Two-dimensional H⁻ with a screening length of 2.5: a lower bound from the local energy, built term by term

Electrons 1 and 2 move in the xy plane around a fixed nucleus of charge 1. Their distances from it are a and b, and from each other u, and ∇ acts on the coordinates of both. A plasma screens each interaction over a length of 2.5. E is the ground-state energy. In atomic units
  H = −∇²/2 + V, with V = −exp(−0.4a)/a − exp(−0.4b)/b + exp(−0.4u)/u.
A large variational calculation gives E ≈ −1.86641 (computed). The task is to prove a lower bound without a basis set.

For x ≥ 0, 1 − 2x/(2 + x) ≤ exp(−x) ≤ 1 − 12x/(12 + 6x + x²). So for lower bounds V may be replaced by the smaller, rational
  V = −1/a − 1/b + 1/u − 2/(5 + u) + 30/(75 + 15a + a²) + 30/(75 + 15b + b²).
The configurations are |a − b| ≤ u ≤ a + b. The cosines of the triangle's angles at 1, 2 and the nucleus are c₁ = (a² + u² − b²)/(2au), c₂ = (b² + u² − a²)/(2bu) and c = (a² + b² − u²)/(2ab). The lowest state is unique and has no nodes, so it is a function of a, b and u that is symmetric in a and b. With Δ = ∇²,
  |∇a|² = 1, |∇b|² = 1, |∇u|² = 2, ∇a·∇b = 0, ∇a·∇u = c₁, ∇b·∇u = c₂, Δa = 1/a, Δb = 1/b, Δu = 2/u.

The local energy of φ = exp(−S) is
  W = Hφ/φ = V + ΔS/2 − |∇S|²/2.
For any state ψ of this form, integration by parts gives ⟨ψ|H − W|ψ⟩ = ∫|∇ψ − ψ∇φ/φ|²/2 ≥ 0, so E ≥ inf W (Barta's inequality). Here S must be finite inside the region. It may have cusps, but no kink across a surface, which would add a delta function to W. W is concave in the coefficients of S, so optimizing them is a convex problem with one constraint for each configuration, and only a few constraints are active. Adding a multiple of f to S changes W at the rate Δf/2 − ∇S·∇f. It can raise the best bound by at most its coefficient times the sum of these rates, weighted by the active constraints' Lagrange multipliers. Limits are for ε → 0⁺. Where W diverges, the constraint is that its leading coefficient is not negative, and the rates are those of that coefficient. The rates use the printed coefficients. Multipliers and optimized values are only computed. The multipliers add up to 1, apart from those where W diverges, and negligible ones are left out. “Proved” means that W ≥ the bound, with its denominators cleared, was verified rigorously for all configurations by Bernstein subdivision. Proved bounds are rounded down, and the gaps and their percentages come from the bounds and E as printed.

Start with S = α(a + b) + βu, for which
  W = (α − 2)/(2a) + (α − 2)/(2b) + (β + 1)/u − α² − β² − αβc₁ − αβc₂ − 2/(5 + u) + 30/(75 + 15a + a²) + 30/(75 + 15b + b²).
With β = 0.008 and α = 2, E ≥ −4.1 is proved, which leaves a gap of 2.2 to the computed E.
At the optimum, the active constraints are:
  (1) a = 510, b = 510, u = 10 (1° apart as seen from the nucleus): multiplier 0.994
  (2) a = 250, b = 250, u = 500 (in line on opposite sides of the nucleus): multiplier 0.006
  (3) a = 1 + ε, b = ε, u = 1 (electron 2 at the nucleus, in line on the same side of the nucleus): εW → α/2 − 1, multiplier 8
Constraint (1) lies on a = b, where
  W = −β²(4b² − u²)/(4b²) + (α − 2)/b + (β + 1)/u − 2/(5 + u) + 60/(75 + 15b + b²) − (α + 0.5βu/b)².

Each new term comes from a scan of simple ones, with constants sized from the variational wave function. Every candidate in turn is added, with all the coefficients roughly optimized, and one is picked by how much of the gap it closes, with a penalty for a long Δf. The other candidates shown are sampled afterwards, favouring those that gain, but leaving out any that beat it or nearly tie. Pairs of the candidates shown are tried too, though some may be skipped. A pair is kept only if it looks clearly better than those tried that include the term picked and have no tiny coefficient. The search also tries dropping a term that it added earlier, or changing any constant in it. These tries are reported only when they are adopted.

Round 1. About 110 candidates are tried for a term γf, including these:
  f = ln(3 + a) + ln(3 + b), Δf = 1/(a(3 + a)) − 1/(3 + a)² + 1/(b(3 + b)) − 1/(3 + b)².
  f = 1/(10 + a + b + u), Δf = −1/(a(10 + a + b + u)²) − 1/(b(10 + a + b + u)²) − 2/(u(10 + a + b + u)²) + 4(2 + c₁ + c₂)/(10 + a + b + u)³.
  f = b²/(a + u) + a²/(b + u), Δf = 4/(a + u) − b²/(a(a + u)²) − 2b²/(u(a + u)²) − 4bc₂/(a + u)² + 2b²(3 + 2c₁)/(a + u)³ + 4/(b + u) − a²/(b(b + u)²) − 2a²/(u(b + u)²) − 4ac₁/(b + u)² + 2a²(3 + 2c₂)/(b + u)³.
  f = 1/(3 + a + b + u), Δf = −1/(a(3 + a + b + u)²) − 1/(b(3 + a + b + u)²) − 2/(u(3 + a + b + u)²) + 4(2 + c₁ + c₂)/(3 + a + b + u)³.
  f = a²/(3 + a) + b²/(3 + b), Δf = 4/(3 + a) − 5a/(3 + a)² + 2a²/(3 + a)³ + 4/(3 + b) − 5b/(3 + b)² + 2b²/(3 + b)³.
  f = ln(1 + a + b − u), Δf = 1/(a(1 + a + b − u)) + 1/(b(1 + a + b − u)) − 2/(u(1 + a + b − u)) − 2(2 − c₁ − c₂)/(1 + a + b − u)².
  f = abu/(1 + a + b + u)³.
With all the coefficients optimized again:
  f | rates at (1), (2), (3) | weighted sum | best γ | bound
  ln(3 + a) + ln(3 + b) | −0.0078, −0.016, 0.17 | 1.4 | 6.5 | −2.61
  1/(10 + a + b + u) | 0.0000037, 0.0000079, −0.0035 | −0.028 | no gain (meaning under about 1% of what is left to gain)
  b²/(a + u) + a²/(b + u) | −4.1, −1.3, −0.5 | −8.1 | −0.19 | −3.22
  1/(3 + a + b + u) | 0.0000037, 0.0000080, −0.02 | −0.16 | no gain
  a²/(3 + a) + b²/(3 + b) | −4.0, −4.0, 0 | −4 | −1.3 | −2.64
  ln(1 + a + b − u) | −0.0040, 0.002, 0.5 | 4.0 | 0.088 | −3.74
  abu/(1 + a + b + u)³ | 0.000018, −0.00000094, 0.019 | 0.15 | no gain
Keep ln(3 + a) + ln(3 + b), so that S = α(a + b) + βu + γ(ln(3 + a) + ln(3 + b)).
With γ = 7, β = −0.06 and α = −0.24, E ≥ −2.62 is proved, which leaves a gap of 0.75.
At the optimum, the active constraints are:
  (1) a = 1.48, b = 0.14, u = 1.34 (in line on the same side of the nucleus): multiplier 0.63
  (2) a = 0.785, b = 0.275, u = 1.06 (in line on opposite sides of the nucleus): multiplier 0.37
Constraint (1) lies on a = b + ℓ, u = ℓ for some ℓ, where
  W = (α − 2)/(2b) + (β + 1)/ℓ + γ/(2b(3 + b)) − γ/(2(3 + b)²) + γ/(2(3 + b + ℓ)(b + ℓ)) − γ/(2(3 + b + ℓ)²) − 2/(5 + ℓ) + 30/(75 + 15b + 15ℓ + b² + 2bℓ + ℓ²) + 30/(75 + 15b + b²) + (α − 2)/(2(b + ℓ)) − (α + β + γ/(3 + b + ℓ))²/2 − (α − β + γ/(3 + b))²/2.

Round 2. About 110 candidates are tried for a term δf, including these:
  f = b/(5 + a + u) + a/(5 + b + u), Δf = 1/(b(5 + a + u)) − b/(a(5 + a + u)²) − 2b/(u(5 + a + u)²) − 2c₂/(5 + a + u)² + 2b(3 + 2c₁)/(5 + a + u)³ + 1/(a(5 + b + u)) − a/(b(5 + b + u)²) − 2a/(u(5 + b + u)²) − 2c₁/(5 + b + u)² + 2a(3 + 2c₂)/(5 + b + u)³.
  f = au/(5 + a + u) + bu/(5 + b + u).
  f = (a − b)²/(0.5 + u), Δf = 2(a − b)/(a(0.5 + u)) − 2(a − b)/(b(0.5 + u)) + 4/(0.5 + u) − 2(a − b)²/(u(0.5 + u)²) + 4(a − b)(c₂ − c₁)/(0.5 + u)² + 4(a − b)²/(0.5 + u)³.
  f = b²/(a + u) + a²/(b + u).
With all the coefficients optimized again:
  f | rates at (1), (2) | weighted sum | best δ | bound
  b/(5 + a + u) + a/(5 + b + u) | −0.058, −0.11 | −0.077 | −1.7 | −2.53
  au/(5 + a + u) + bu/(5 + b + u) | 0.32, −0.30 | 0.091 | 0.62 | −2.59
  (a − b)²/(0.5 + u) | −4.3, 1.1 | −2.3 | −0.13 | −2.43
  b²/(a + u) + a²/(b + u) | −4.4, 1.5 | −2.2 | −0.21 | −2.40
Keep b²/(a + u) + a²/(b + u), so that S = α(a + b) + βu + γ(ln(3 + a) + ln(3 + b)) + δ(b²/(a + u) + a²/(b + u)).
With δ = −0.2, γ = 2, β = −0.3 and α = 1.24, E ≥ −2.42 is proved, which leaves a gap of 0.55.
At the optimum, the active constraints are:
  (1) a = 1.44, b = 0.23, u = 1.38 (70° apart as seen from the nucleus): multiplier 0.92
  (2) a = 0.315, b = 0.055, u = 0.37 (in line on opposite sides of the nucleus): multiplier 0.08

Round 3. About 110 candidates are tried for a term ηf, including these:
  f = ln(2 + a² + b² + u²), Δf = 4(8 + 3a² + 3b²)/(2 + a² + b² + u²)².
  f = ln(20 + a² + b² + u²), Δf = 4(80 + 3a² + 3b²)/(20 + a² + b² + u²)².
  f = (a − b)²/(0.5 + a + b)², Δf = 2(a − b)/(a(0.5 + a + b)²) − 2(a − b)/(b(0.5 + a + b)²) + 4/(0.5 + a + b)² − 2(a − b)²/(a(0.5 + a + b)³) − 2(a − b)²/(b(0.5 + a + b)³) + 12(a − b)²/(0.5 + a + b)⁴.
  f = ln(0.5 + a + b), Δf = 1/(a(0.5 + a + b)) + 1/(b(0.5 + a + b)) − 2/(0.5 + a + b)².
  f = u²/(5 + a + b), Δf = 8/(5 + a + b) − u²/(a(5 + a + b)²) − u²/(b(5 + a + b)²) − 4u(c₁ + c₂)/(5 + a + b)² + 4u²/(5 + a + b)³.
  f = u²/(0.5 + a + b), Δf = 8/(0.5 + a + b) − u²/(a(0.5 + a + b)²) − u²/(b(0.5 + a + b)²) − 4u(c₁ + c₂)/(0.5 + a + b)² + 4u²/(0.5 + a + b)³.
  f = (b − u)²/(1 + a) + (a − u)²/(1 + b).
With all the coefficients optimized again:
  f | rates at (1), (2) | weighted sum | best η | bound
  ln(2 + a² + b² + u²) | −0.24, 1.8 | −0.077 | no gain
  ln(20 + a² + b² + u²) | 0.040, 0.23 | 0.055 | 1.3 | −2.35
  (a − b)²/(0.5 + a + b)² | 0.50, −3.1 | 0.21 | 0.095 | −2.39
  ln(0.5 + a + b) | −0.53, 7.3 | 0.096 | no gain
  u²/(5 + a + b) | 0.31, 0.23 | 0.30 | 0.14 | −2.37
  u²/(0.5 + a + b) | 1.2, −0.98 | 1.0 | 0.19 | −2.28
  (b − u)²/(1 + a) + (a − u)²/(1 + b) | 1.9, −2.5 | 1.5 | 0.084 | −2.32
Keep u²/(0.5 + a + b), so that S = α(a + b) + βu + γ(ln(3 + a) + ln(3 + b)) + δ(b²/(a + u) + a²/(b + u)) + ηu²/(0.5 + a + b).
With η = 0.2, δ = −0.2, γ = 3, β = −0.6 and α = 1.01, E ≥ −2.3 is proved, which leaves a gap of 0.43.
At the optimum, the active constraints are:
  (1) a = 1.48, b = 0.36, u = 1.2 (34° apart as seen from the nucleus): multiplier 0.57
  (2) a = 1.165, b = 0.125, u = 1.29 (in line on opposite sides of the nucleus): multiplier 0.43
  (3) a = 0.5ε, b = 0.5ε, u = ε (both at the nucleus, in line on opposite sides of the nucleus): εW → 2α + β + 2γ/3 + 56δ/27 − 3, multiplier 0.092

Round 4. About 110 candidates are tried for a term ζf, including these:
  f = (a − b)²/(2 + a + b), Δf = 2(a − b)/(a(2 + a + b)) − 2(a − b)/(b(2 + a + b)) + 4/(2 + a + b) − (a − b)²/(a(2 + a + b)²) − (a − b)²/(b(2 + a + b)²) + 4(a − b)²/(2 + a + b)³.
  f = u², Δf = 8. It makes ε²W → −4ζ² at a = 1/ε + 1, b = 1, u = 1/ε, so ζ = 0.
  f = ln(2 + a² + b² + u²).
  f = b(a − u)/(1 + a + u) + a(b − u)/(1 + b + u).
  f = au/(1 + a + u)² + bu/(1 + b + u)².
  f = ln(10 + u²), Δf = 80/(10 + u²)².
  f = (a − u)/(5 + a + u) + (b − u)/(5 + b + u).
With all the coefficients optimized again:
  f | rates at (1), (2), (3) | weighted sum | best ζ | bound
  (a − b)²/(2 + a + b) | 0.71, −1.3, 0 | −0.15 | no gain
  ln(2 + a² + b² + u²) | 0.35, −1.2, 0 | −0.32 | −0.11 | −2.25
  b(a − u)/(1 + a + u) + a(b − u)/(1 + b + u) | −1.07, 1.64, 0 | 0.095 | no gain
  au/(1 + a + u)² + bu/(1 + b + u)² | −0.26, 0.13, 0 | −0.092 | −1.7 | −2.20
  ln(10 + u²) | 0.43, −0.35, 0 | 0.095 | 0.37 | −2.27
  (a − u)/(5 + a + u) + (b − u)/(5 + b + u) | −0.56, 0.89, 0 | 0.064 | 0.23 | −2.27
Keep au/(1 + a + u)² + bu/(1 + b + u)², so that S = α(a + b) + βu + γ(ln(3 + a) + ln(3 + b)) + δ(b²/(a + u) + a²/(b + u)) + ηu²/(0.5 + a + b) + ζ(au/(1 + a + u)² + bu/(1 + b + u)²).
With ζ = −1.7, η = 0.12, δ = −0.2, γ = 6, β = −0.46 and α = 0.32, E ≥ −2.21 is proved, which leaves a gap of 0.34.

So far, S = 0.32(a + b) − 0.46u + 6(ln(3 + a) + ln(3 + b)) − 0.2(b²/(a + u) + a²/(b + u)) + 0.12u²/(0.5 + a + b) − 1.7(au/(1 + a + u)² + bu/(1 + b + u)²)
gives E ≥ −2.21. The gap is 15% of the first one. Optimized, all the terms give −2.20, and leaving out one that was added earlier would give:
  without ln(3 + a) + ln(3 + b): −3.14
  without b²/(a + u) + a²/(b + u): −2.40
  without u²/(0.5 + a + b): −2.27

The search went further. Those steps are left out, as each gained little or was not proved, but they did lead to a better bound. The best one proved is E ≥ −2.19, which leaves a gap of 0.32, and comes from
  S = 0.5(a + b) − 0.471u + 5(ln(3 + a) + ln(3 + b)) − 0.18(b²/(a + u) + a²/(b + u)) + 0.16u²/(0.5 + a + b) − 1.7(au/(1 + a + u)² + bu/(1 + b + u)²) + 0.3ab/(0.5 + a + b).